Barta's bound for the Heisenberg model on a 13-site fragment of the simple cubic lattice

For 13 spins 1/2, H = Σ Sᵢ·Sⱼ over 20 bonds: 1–2, 1–3, 1–6, 2–4, 2–7, 3–4, 3–8, 4–5, 4–9, 5–10, 6–7, 6–8, 7–9, 7–11, 8–9, 9–10, 9–12, 10–13, 11–12, 12–13. Bound the lowest energy E with total Sᶻ = 1/2, and the step from E to the lowest energy with Sᶻ = 3/2.

Bounds are rounded outwards (lower ones down, upper ones up) unless marked “about”. Errors and the step's range come from the printed bounds.

Rotating the sublattice {1,4,7,8,10,12} by π about z (Marshall) makes every exchange element −1/2, so E ≥ min Hψ/ψ for any ψ > 0 on the 1716 configurations with 6 spins down. By Lieb–Mattis the ground state has spin (7 − 6)/2 = 1/2, so E is its energy. If a counts antiparallel bonds, ψ = 1 has Hψ/ψ = 5 − a. As a is at most 20 and averages 20×2×6×7/(13×12) = 140/13, −15 ≤ E ≤ −5.769.

Take ψ = tᵃ with t = 1.27. Exchanging an antiparallel bond's spins adds −½t^(the change in a) to the diagonal energy. The worst configuration at each a:
a | configurations | down spins of the worst | Hψ/ψ
20 | 1 | {1,4,7,8,10,12} | −5 − ½(4t⁻³ + 7t⁻⁴ + 4t⁻⁵ + 3t⁻⁶ + 2t⁻⁷) ≥ −8.473
18 | 3 | {2,3,5,6,9,13} | −4 − ½(t⁻¹ + 4t⁻³ + 7t⁻⁴ + 3t⁻⁵ + 2t⁻⁶ + t⁻⁷) ≥ −7.502
17 | 9 | {2,3,6,9,10,11} | −3.5 − ½(2t + t⁻¹ + t⁻² + 3t⁻³ + 7t⁻⁴ + 3t⁻⁵) ≥ −8.006
16 | 11 | {3,4,6,7,10,12} | −3 − ½(4 + 2t⁻¹ + 2t⁻² + 6t⁻³ + 2t⁻⁴) ≥ −8.257
15 | 39 | {1,5,7,8,9,13} | −2.5 − ½(t + 4 + 2t⁻¹ + 4t⁻² + 3t⁻³ + t⁻⁴) ≥ −8.087
14 | 94 | {1,4,7,9,10,12} | −2 − ½(t⁶ + 6t⁻¹ + 4t⁻² + 2t⁻³ + t⁻⁴) ≥ −8.381
13 | 160 | {1,4,8,9,10,12} | −1.5 − ½(t⁷ + t + 1 + 4t⁻¹ + 4t⁻² + t⁻³ + t⁻⁴) ≥ −8.551
12 | 274 | {1,2,8,9,10,12} | −1 − ½(2t³ + 4t + 4 + 2t⁻¹) ≥ −8.376
11 | 337 | {1,2,4,9,10,12} | −0.5 − ½(t⁴ + 2t³ + t² + 2t + 2 + 3t⁻¹) ≥ −8.107
10 | 322 | {2,4,7,9,10,12} | −½(t⁶ + t⁴ + 2t³ + 2 + 4t⁻¹) ≥ −8.022
9 | 248 | {3,4,8,9,10,12} | 0.5 − ½(t⁷ + 2t⁴ + t³ + t + 1 + 3t⁻¹) ≥ −8.107
8 | 148 | {6…11} | 1 − ½(2t⁵ + 2t⁴ + t² + 3t) ≥ −7.617
7 | 50 | {1…5,13} | 1.5 − ½(t⁷ + t⁵ + 2t⁴ + 2t + t⁻¹) ≥ −7.082
6 | 15 | {3,4,5,8,9,10} | 2 − ½(2t⁵ + 3t⁴ + t³) ≥ −6.231
5 | 5 | {4,5,9,10,12,13} | 2.5 − ½(t⁵ + t⁴ + 3t³) ≥ −3.526
So E ≥ −8.551. Raising t worsens the row a = 13, and lowering it a = 20. Numerically, those values of a hold 15% and 17% of the true state's weight.

For comparison, H is the sum of the stars of 3 and 4 bonds around {1,4,7,8,10,12}, with the minima −(3 + 2)/4 and −(4 + 2)/4, so E ≥ −4×1.25 − 2×1.5 = −8.

The eigenvector certifies −7.48378 ≤ E ≤ −7.48377. Barta's and Rayleigh's bounds, each optimized, with parameters counted after symmetry and errors relative to that upper end:
  tᵃ (1 parameter): −8.514 (14%) and −7.202 (3.8%)
  a factor per bond and site (19 parameters, 0.1 s): −8.007 (7.0%) and −7.332 (2.0%)
  + pairs at distance 2 (36 parameters, 0.2 s): −7.890 (5.4%) and −7.407 (1.0%)
  + all pairs (45 parameters, 0.3 s): −7.820 (4.5%) and −7.425 (0.79%)
Rayleigh's best t is about 1.361, and at its unrounded value Barta's bound is about −10.8.

With 5 spins down, such functions give [−7.037, −6.656]. So by them alone the step lies between −7.037 + 7.425 = 0.388 and −6.656 + 7.82 = 1.164. That sector's eigenvector certifies [−6.67841, −6.67840], and the two eigenvectors narrow the difference to [0.80536, 0.80538].